Interstitial ordering on the NbO net, with V₁, V₂ and V₃

The infinite NbO net consists of the integer points (x, y, z) with one or two odd coordinates, with metric R² = x² + y² + z². Each site has an occupation n = 0 or 1, and H = Σ V nᵢnⱼ, counting each pair once, with couplings labelled by symmetry class. The particles model guest atoms in the octahedral holes of a bcc metal, ignoring any lower symmetry of the host.

class | R² | example | pairs per site
1 | 1 | (1,0,0) to (1,1,0) | 2
2 | 2 | (1,0,0) to (0,1,0) | 4
3 | 3 | (1,1,0) to (0,0,1) | 4

Bound the least energy per site E₀ at each filling θ from 0 to 1/2, for (V₁, V₂, V₃) = (10, 5, 2), (3, 2, −1) and (3, 2, 3).

With spatial averages θ = ⟨n⟩ and P = ⟨nᵢnⱼ⟩, the energy per site is E = 2V₁P₁ + 4V₂P₂ + 4V₃P₃. An inequality that holds in every state of a small cluster can be averaged over all the cluster's symmetry images. That makes it a linear constraint on these moments in any configuration, periodic or not. Below, a, b, c, … are the values on a cluster's sites, in order, and brackets give the classes of their pairs. Coexisting domains of two structures attain the chord between their points (θ, E). Kanamori's method proves a chord to be E₀ by writing E minus the chord as a sum of nonnegative terms.

For (10, 5, 2), E = 20P₁ + 20P₂ + 8P₃. A search of periodic cells suggests these structures, with moments (θ, P₁, P₂, P₃):
I: the empty lattice; (0, 0, 0, 0); E = 0
II: particles only at (0,0,1), with periods (2,0,0), (0,2,0), (0,0,2) (6-site cell); (1/6, 0, 0, 0); E = 0
III: particles only where y + z ≡ 0 mod 2 (3-site cell); (1/3, 0, 0, 1/3); E = 8/3
IV: particles only at (1,0,0), (0,1,0), (0,1,1), with periods (2,0,0), (0,2,0), (0,0,2) (6-site cell); (1/2, 1/6, 1/6, 1/3); E = 28/3

Chord I–II is exact, as E = 20P₁ + 20P₂ + 8P₃ ≥ 0.
On the octahedron a (1,0,0), b (0,1,0), c (1,1,0), d (0,0,1), e (1,0,1), f (0,1,1) [ac, ae, bc, bf, de, df in class 1; ab, ad, bd, ce, cf, ef in 2; af, be, cd in 3], the integer N = a+b+c+d+e+f has ⟨N⟩ = 6θ and ⟨N²⟩ = 6θ + 12P₁ + 12P₂ + 6P₃, so (N−1)(N−2) ≥ 0 gives L₁ = 1 − 6θ + 6P₁ + 6P₂ + 3P₃ ≥ 0.
Chord II–III is exact, as E − (16θ − 8/3) = (8/3)L₁ + 4P₁ + 4P₂ ≥ 0.
On the equilateral triangle a (1,0,0), b (0,1,0), c (0,0,1) [all pairs in class 2], (a+b+c−1)(a+b+c−2) ≥ 0 gives L₂ = 1 − 3θ + 3P₂ ≥ 0.
On (1,0,0), (0,1,0), (1,1,0) [ac, bc in 1; ab in 2], (a+b+c−1)(a+b+c−2) ≥ 0 gives L₃ = 1 − 3θ + 2P₁ + P₂ ≥ 0.
On the sites of L₁, N = a+b+c+d+e+f has ⟨N⟩ = 6θ and ⟨N²⟩ = 6θ + 12P₁ + 12P₂ + 6P₃, so (N−2)(N−3) ≥ 0 gives L₄ = 1 − 4θ + 2P₁ + 2P₂ + P₃ ≥ 0.
Chord III–IV is exact, as E − (40θ − 32/3) = (2/3)L₂ + 2L₃ + 8L₄ ≥ 0.

So at chemical potential μ the ground state has θ = 1/6 for 0 < μ < 16 and θ = 1/3 for 16 < μ < 40. A linear program at fixed θ also bounds E₀, starting from the range that the one-site moment leaves each term alone (Fréchet's inequalities). The table gives its bound at the θ of II, III and IV as larger clusters are admitted, and the worst gap there, relative to the 8/3 by which III beats a random arrangement with the same θ, which has E = 16/3.

θ | 1/6 | 1/3 | 1/2 | gap
each term alone (Fréchet) | 0 | 0 | 0 | 350%
plus L on ≤ 3 sites | 0 | 0 | 20/3 | 100%
plus L on ≤ 6 sites | 0 | 8/3 | 28/3 | 0

For (3, 2, −1), E = 6P₁ + 8P₂ − 4P₃. The candidates are:
I: θ = 0, E = 0
III: θ = 1/3, E = −4/3
V: vacancies only where x + z ≡ 0 mod 2 (3-site cell); (2/3, 1/3, 1/3, 2/3); E = 2

On (1,1,0), (0,0,1) [in class 3], L₅ = ⟨b(1−a)⟩ = θ − P₃ ≥ 0.
Chord I–III is exact, as E + 4θ = 4L₅ + 6P₁ + 8P₂ ≥ 0.
Chord III–V is exact, as E − (10θ − 14/3) = (5/3)L₂ + 3L₃ + 4L₅ ≥ 0.
So θ = 1/3 for −4 < μ < 10.

For (3, 2, 3), E = 6P₁ + 8P₂ + 12P₃. The candidates are:
I: θ = 0, E = 0
II: θ = 1/6, E = 0
VI: particles only at (0,1,0), (0,1,1), with periods (2,0,0), (0,2,0), (0,0,2) (6-site cell); (1/3, 1/6, 0, 0); E = 1
VII: particles only where y ≡ 0 mod 2 (6-site cell); (1/2, 1/3, 1/6, 0); E = 10/3

Chord I–II is exact, as E = 6P₁ + 8P₂ + 12P₃ ≥ 0.
Chord II–VI is exact, as E − (6θ − 1) = L₁ + 2P₂ + 9P₃ ≥ 0.
Chord VI–VII is exact, as E − (14θ − 11/3) = (2/3)L₂ + 3L₄ + 9P₃ ≥ 0.
So θ = 1/6 for 0 < μ < 6 and θ = 1/3 for 6 < μ < 14. At θ = 1/2 the linear program's bound, with Fréchet's inequalities always kept, drops from 10/3 to 3 without L₂ and 7/3 without L₄. No other single L matters there.

The searches whose results were kept took 0.01 s, with candidate clusters and inequalities already listed.